Three lower bounds compared for a hindered plane rotor

(a) A plane rotor has H = −d²/dθ² + V with V = −(1/2) cos θ − cos 2θ + 2 cos 3θ, on 2π-periodic functions and in units of its rotational constant. E₀ is its lowest energy among states odd in θ. Bound E₀ by a solvable potential, by a factorization and by Temple's inequality.
(b) As in (a), with V = −cos θ − cos 2θ + 2 cos 3θ.

Bounds are rounded outwards (lower ones down, upper ones up). Gaps, percentages and ratios of misses come from the rounded numbers as printed.

(a) Writing ψ = f(θ) sin θ turns H into −∇² + V on f, where ∇²f = f″ + 2f′ cot θ, with weight sin²θ, and V gains the constant 1. With c = cos θ ∈ [−1, 1] and the constant 1 included, V = 8c³ − 2c² − 13c/2 + 2.

Without V, level n is n(n + 2). Since
  V + 3/2 = 8c³ − 2c² − 13c/2 + 7/2 = (c + 1)[8(c − 5/8)² + 3/8] ≥ 0
min–max gives E₀ ≥ −3/2.

For real W(θ), integrating ‖f′ + Wf‖² by parts gives H = A†A + U, with A = d/dθ + W and U = V + div W − W², where div W = W′ + 2W cot θ. As A†A ≥ 0, E₀ ≥ inf U, and a number lies under U if the difference can be written with no negative term. With W = (kc² + bc + a) sin θ, U = k²c⁶ + 2bkc⁵ + (2ak + b² − k²)c⁴ + (2ab − 2bk + 5k + 8)c³ + (a² − 2ak − b² + 4b − 2)c² + (−2ab + 3a − 2k − 13/2)c − a² − b + 2, and inf U is largest near a = 0.899, b = 0.245 and k = −1.40. For W = (−36c²/25 + 13c/50 + 23/25) sin θ,
  div W = −36c³/5 + 26c²/25 + 141c/25 − 13/50 and W² = −1296c⁶/625 + 468c⁵/625 + 11639c⁴/2500 − 767c³/625 − 8571c²/2500 + 299c/625 + 529/625
  U = 1296c⁶/625 − 468c⁵/625 − 11639c⁴/2500 + 1267c³/625 + 6171c²/2500 − 1673c/1250 + 1117/1250
  U − 7/10 = (c − 1/4)²[(1 − c)[(c + 1)[(1 − c)(1296c/625 + 1476/625) + 103/500] + 117/5000] + 471/40000] + (19793/640000 − 351c/20000) ≥ 0
so E₀ ≥ 7/10 = 0.7.

Let E₁ be the next level in this sector. Without V, level n is n(n + 2). Since
  V + 3/2 = 8c³ − 2c² − 13c/2 + 7/2 = (c + 1)[8(c − 5/8)² + 3/8] ≥ 0
min–max gives E₁ ≥ 3 − 3/2 = 3/2. If E₁ ≥ ρ, then (H − E₀)(H − ρ) ≥ 0, so a state of mean energy η < ρ and variance σ² gives Temple's bounds η − σ²/(ρ − η) ≤ E₀ ≤ η.

For f = 1 + c, (H − 1)f = 8c⁴ + 6c³ − 17c²/2 − 5c/2 + 1. Averaging over the normalized measure, ⟨cⁿ⁺²⟩/⟨cⁿ⟩ = (n + 1)/(n + 4) and odd moments vanish, so ⟨c²⟩ = 1/4, ⟨c⁴⟩ = 1/8, ⟨c⁶⟩ = 5/64 and ⟨c⁸⟩ = 7/128. Then
  ‖f‖² = ⟨c² + 2c + 1⟩ = 1/4 + 1 = 5/4
  (f, (H − 1)f) = ⟨8c⁵ + 14c⁴ − 5c³/2 − 11c² − 3c/2 + 1⟩ = 7/4 − 11/4 + 1 = 0
  ‖(H − 1)f‖² = ⟨64c⁸ + 96c⁷ − 100c⁶ − 142c⁵ + 233c⁴/4 + 109c³/2 − 43c²/4 − 5c + 1⟩ = 7/2 − 125/16 + 233/32 − 43/16 + 1 = 41/32
so η = 1 and σ² = (41/32)/(5/4) = 41/40. Thus E₀ ≥ 1 − (41/40)/(3/2 − 1) = −21/20 = −1.05.

So 0.70 ≤ E₀ ≤ 1.00, a gap of 8.8% of the height above the bottom of the well (3.40). Numerically (uncertified) E₀ ≈ 0.904. On the same scale the lower bounds −1.50, 0.70 and −1.05 miss it by 71%, 6.0% and 57%, and the upper by 2.8%. Here the factorization comes 1.954/0.204 ≈ 9.6 times closer than Temple's inequality.

(b) With c = cos θ ∈ [−1, 1] and the constant 1 included, V = 8c³ − 2c² − 7c + 2.

Without V, level n is n(n + 2). Since
  V + 5/4 = 8c³ − 2c² − 7c + 13/4 = 8(c − 5/8)²(c + 1) + (1/8)(1 − c) ≥ 0
min–max gives E₀ ≥ −5/4.

With W = (kc² + bc + a) sin θ, U = k²c⁶ + 2bkc⁵ + (2ak + b² − k²)c⁴ + (2ab − 2bk + 5k + 8)c³ + (a² − 2ak − b² + 4b − 2)c² + (−2ab + 3a − 2k − 7)c − a² − b + 2, and inf U is largest near a = 1.01, b = 0.181 and k = −1.34. For W = (−7c²/5 + c/5 + 21/20) sin θ,
  div W = −7c³ + 4c²/5 + 119c/20 − 1/5 and W² = −49c⁶/25 + 14c⁵/25 + 243c⁴/50 − 49c³/50 − 1601c²/400 + 21c/50 + 441/400
  U = 49c⁶/25 − 14c⁵/25 − 243c⁴/50 + 99c³/50 + 1121c²/400 − 147c/100 + 279/400
  U − 517/1000 = (c − 1/4)²[(1 − c)[(c + 1)[(1 − c)(49c/25 + 119/50) + 173/400] + 1/80] + 633/11200] + (27/8960)(c − 11/30)² ≥ 0
so E₀ ≥ 517/1000 = 0.517.

Without V, level n is n(n + 2). Since
  V + 5/4 = 8c³ − 2c² − 7c + 13/4 = 8(c − 5/8)²(c + 1) + (1/8)(1 − c) ≥ 0
min–max gives E₁ ≥ 3 − 5/4 = 7/4.

For f = 1 + c + c²/2, (H − 1)f = 4c⁵ + 7c⁴ + 5c³/2 − 9c²/2 − 3c. Averaging over the normalized measure, ⟨cⁿ⁺²⟩/⟨cⁿ⟩ = (n + 1)/(n + 4) and odd moments vanish, so ⟨c²⟩ = 1/4, ⟨c⁴⟩ = 1/8, ⟨c⁶⟩ = 5/64, ⟨c⁸⟩ = 7/128 and ⟨c¹⁰⟩ = 21/512. Then
  ‖f‖² = ⟨c⁴/4 + c³ + 2c² + 2c + 1⟩ = 1/32 + 1/2 + 1 = 49/32
  (f, (H − 1)f) = ⟨2c⁷ + 15c⁶/2 + 49c⁵/4 + 29c⁴/4 − 7c³/2 − 15c²/2 − 3c⟩ = 75/128 + 29/32 − 15/8 = −49/128
  ‖(H − 1)f‖² = ⟨16c¹⁰ + 56c⁹ + 69c⁸ − c⁷ − 323c⁶/4 − 129c⁵/2 + 21c⁴/4 + 27c³ + 9c²⟩ = 21/32 + 483/128 − 1615/256 + 21/32 + 9/4 = 263/256
so η = 1 + (−49/128)/(49/32) = 3/4 and σ² = (263/256)/(49/32) − (1/4)² = 477/784. Thus E₀ ≥ 3/4 − (477/784)/(7/4 − 3/4) = 111/784 > 0.141.

So 0.517 ≤ E₀ ≤ 0.750, a gap of 8.0% of the height above the bottom of the well (2.91). Numerically (uncertified) E₀ ≈ 0.7090. On the same scale the lower bounds −1.250, 0.517 and 0.141 miss it by 67%, 6.6% and 20%, and the upper by 1.4%. Here the factorization comes 0.568/0.192 ≈ 3.0 times closer than Temple's inequality.